The third gap of the optical superlattice −0.5 cos 4x + 0.6 cos 6x − cos 10x

An atom on the infinite line has H = −d²/dx² + V with V = −0.5 cos 4x + 0.6 cos 6x − cos 10x, of period π, in recoil units. Bound the gap between bands 3 and 4.

Bounds are rounded outwards (lower ones down, upper ones up). Percentages, and bounds on the gap for this V, come from the printed numbers.

V is even, so by Floquet theory gap n lies between the levels aₙ and bₙ that grow out of cos nx and sin nx. Here they are a₃ and b₃, of antiperiod π. Subdividing the period proves V ≥ v = −1.13, against −2.1 from the amplitudes alone.

a₃ is the second level among cos x, cos 3x, cos 5x, …, where
V cos x = −0.25 cos 3x + 0.05 cos 5x + 0.3 cos 7x − 0.5 cos 9x − 0.5 cos 11x
V cos 3x = −0.25 cos x + 0.3 cos 3x − 0.75 cos 7x + 0.3 cos 9x − 0.5 cos 13x
V cos 5x = 0.05 cos x − 0.5 cos 5x − 0.25 cos 9x + 0.3 cos 11x − 0.5 cos 15x
Twice the mean of f(H − E)g, for f and g up to cos 5x, is the matrix

  [1 − E, −0.25, 0.05]
  [−0.25, 9.3 − E, 0]
  [0.05, 0, 24.5 − E]

At E = 9.308 its pivots in Gaussian elimination (exact in sign) are −8.31, −0.000477 and 15.2. As two are negative, min–max gives a₃ < 9.308. On the omitted waves H − E ≥ q² + v − E, where q ≥ 7 is the wave number. So the Schur complement is at least the matrix minus Σ uuᵀ/(q² + v − E), with u each wave's column of couplings. For the lower bound take E = 9.289:

omitted | u | denominator
cos 7x | (0.3, −0.75, 0) | 49 − 1.13 − 9.289 = 38.581
cos 9x | (−0.5, 0.3, −0.25) | 81 − 1.13 − 9.289 = 70.581
cos 11x | (−0.5, 0, 0.3) | 121 − 1.13 − 9.289 = 110.581
cos 13x | (0, −0.5, 0) | 169 − 1.13 − 9.289 = 158.581
cos 15x | (0, 0, −0.5) | 225 − 1.13 − 9.289 = 214.581

The entries that change are
(1, 1): −8.289 − 0.09/38.581 − 0.25/70.581 − 0.25/110.581 ≈ −8.297136
(1, 2): −0.25 + 0.225/38.581 + 0.15/70.581 ≈ −0.242043
(1, 3): 0.05 − 0.125/70.581 + 0.15/110.581 ≈ 0.049585
(2, 2): 0.011 − 0.5625/38.581 − 0.09/70.581 − 0.25/158.581 ≈ −0.006431
(2, 3): 0 + 0.075/70.581 ≈ 0.001063
(3, 3): 15.211 − 0.0625/70.581 − 0.09/110.581 − 0.25/214.581 ≈ 15.208136

The pivots become −8.30, 0.000630 and 15.2. As only one is negative, a₃ ≥ 9.289.

b₃ is the second level among sin x, sin 3x, sin 5x, …, where
V sin x = 0.25 sin 3x − 0.55 sin 5x + 0.3 sin 7x + 0.5 sin 9x − 0.5 sin 11x
V sin 3x = 0.25 sin x − 0.3 sin 3x + 0.25 sin 7x + 0.3 sin 9x − 0.5 sin 13x
V sin 5x = −0.55 sin x + 0.5 sin 5x − 0.25 sin 9x + 0.3 sin 11x − 0.5 sin 15x
Up to sin 5x the matrix is

  [1 − E, 0.25, −0.55]
  [0.25, 8.7 − E, 0]
  [−0.55, 0, 25.5 − E]

At E = 8.709 its pivots are −7.71, −0.000893 and 17.2. As two are negative, b₃ < 8.709. For the lower bound take E = 8.703:

omitted | u | denominator
sin 7x | (0.3, 0.25, 0) | 49 − 1.13 − 8.703 = 39.167
sin 9x | (0.5, 0.3, −0.25) | 81 − 1.13 − 8.703 = 71.167
sin 11x | (−0.5, 0, 0.3) | 121 − 1.13 − 8.703 = 111.167
sin 13x | (0, −0.5, 0) | 169 − 1.13 − 8.703 = 159.167
sin 15x | (0, 0, −0.5) | 225 − 1.13 − 8.703 = 215.167

The entries that change are
(1, 1): −7.703 − 0.09/39.167 − 0.25/71.167 − 0.25/111.167 ≈ −7.711060
(1, 2): 0.25 − 0.075/39.167 − 0.15/71.167 ≈ 0.245977
(1, 3): −0.55 + 0.125/71.167 + 0.15/111.167 ≈ −0.546894
(2, 2): −0.003 − 0.0625/39.167 − 0.09/71.167 − 0.25/159.167 ≈ −0.007431
(2, 3): 0 + 0.075/71.167 ≈ 0.001054
(3, 3): 16.797 − 0.0625/71.167 − 0.09/111.167 − 0.25/215.167 ≈ 16.794150

The pivots become −7.71, 0.000415 and 16.2. As only one is negative, b₃ ≥ 8.703.

So 0.58 ≤ a₃ − b₃ ≤ 0.605. With other numbers of waves in each sector:

waves | b₃ | a₃ | uncertainty/gap | time
2 | [8.7033, 8.7082] | [9.289, 9.308] | 4.1% | 3 ms
3 | [8.7033, 8.7081] | [9.289, 9.308] | 4.1% | 2 ms
4 | [8.7034, 8.7065] | [9.2900, 9.2931] | 1.1% | 2 ms
5 | [8.7034, 8.7051] | [9.2901, 9.2917] | 0.56% | 1 ms
6 | [8.7034, 8.7051] | [9.2901, 9.2917] | 0.56% | 2 ms
7 | [8.70347527, 8.70347535] | [9.29012903, 9.29012947] | 8.9×10⁻⁵% | 3 ms

The gap therefore lies in [0.58665368, 0.58665420].

Perturbatively, a₃ − b₃ is about twice the amplitude for scattering from wave number −3 to 3. Keeping only forward steps:
−3 → 3: 0.3
Twice that is about 0.600, which is 1.02 times the true value.

Changing one amplitude:

amplitude of cos 10x | a₃ − b₃
1 | [0.611, 0.612]
0 | [0.599, 0.600]
−0.5 | [0.592, 0.593]
−1 | [0.586, 0.587]
−2 | [0.574, 0.575]
−3 | [0.561, 0.562]